Delsarte–Yudin bounds for 41 particles on the sphere S⁷ with the attractive–repulsive power law r³ − 2r²

N = 41 classical particles lie on the unit sphere in ℝ⁸, and r is the chord between two. The energy E sums r³ − 2r² over all 820 pairs, and E₀ is its minimum. Particles may coincide.

Bounds are rounded outwards (lower ones down, upper ones up). Gaps and the slack on the trial come from the printed bounds, and shares of the slack are rounded so that they add up.

Write r³ − 2r² as f(t), with t = x·y = 1 − r²/2. The zonal polynomials of S⁷ are P₁ = t, P₂ = (8t² − 1)/7, P₃ = (10t³ − 3t)/7, P₄ = (40t⁴ − 20t² + 1)/21, P₅ = (56t⁵ − 40t³ + 5t)/21, … By the addition theorem, each structure factor S_k = 1 + (2/41) Σ_pairs P_k(t) is a sum of squares. For h = Σ c_k P_k,
E = 840.5 c₀ − 20.5 h(1) + Σ_pairs (f − h) + 20.5 Σ_(k≥1) c_k S_k,
so E₀ ≥ 840.5 c₀ − 20.5 h(1) if h ≤ f and c₁, c₂, … ≥ 0. Numerically f = −1.04 − 0.184 P₁ + 0.963 P₂ + 0.147 P₃ + 0.0503 P₄ + 0.0230 P₅ + 0.0123 P₆ + … The negative P₁ term rules out h = f.

Linear programs find h, and interval arithmetic proves h ≤ f. The dual optimum (uncertified) gives a particle w partners at each contact point t, and its first negative S_k shows the least degree worth trying next.
degree | t (w) with w ≥ 0.01 | f(t) | lower bound | next S_k ≤ −0.002 (k ≤ 14) | seconds
1 | 0.111 (40) | −1.185 | −971.9 | S₂ = −4.1 | 0.03
2 | 0.321 (40) | −1.133 | −929.4 | S₃ = −2.6 | 0.02
3 | 0.193 (35.3), 0.774 (4.7) | −1.178, −0.6 | −910.0 | – | 0.03

The best of 300 descents has, numerically, 14 kinds of site, with t from −0.358 to 0.593. Its S_k start 8.3, 0.32, 0.16, 0.20, 0.60, 1.4. Its verified energy gives −910.0 ≤ E₀ ≤ −893.9. Random positions average −849.6, so the correlation energy (the amount that the upper bound saves) is 44.3. Relative to the correlation energy, the gap is 176% at degree 1, 80% at 2 and 36% at 3.

A short certificate is exactly
h = −1.084 + 0.66 P₂ + 0.38 P₃,
with h ≤ f proved on 13 subintervals. It has h(1) = −0.044 against f(1) = 0, so E₀ ≥ −910.2. Its slack on the trial is 16.3. From unrounded values, the S_k supply 34.5% of that, including S₂ (26.7%) and S₃ (7.8%). The table shares out the rest, assigning the trial's pairs to the nearest local minimum of f − h.
t | P₂, P₃ | f | h | pairs | share of slack
0.194 | −0.1, −0.073 | −1.177 | −1.178 | 727 | 63.6%
0.768 | 0.531, 0.318 | −0.612 | −0.613 | 93 | 1.9%

The same h gives E₀ ≥ −0.542N² + 0.022N for every N.
N | lower | upper
39 | −823.6 | −808.8
40 | −866.4 | −850.8
41 | −910.2 | −893.9
42 | −955.2 | −938.1
43 | −1001.3 | −983.4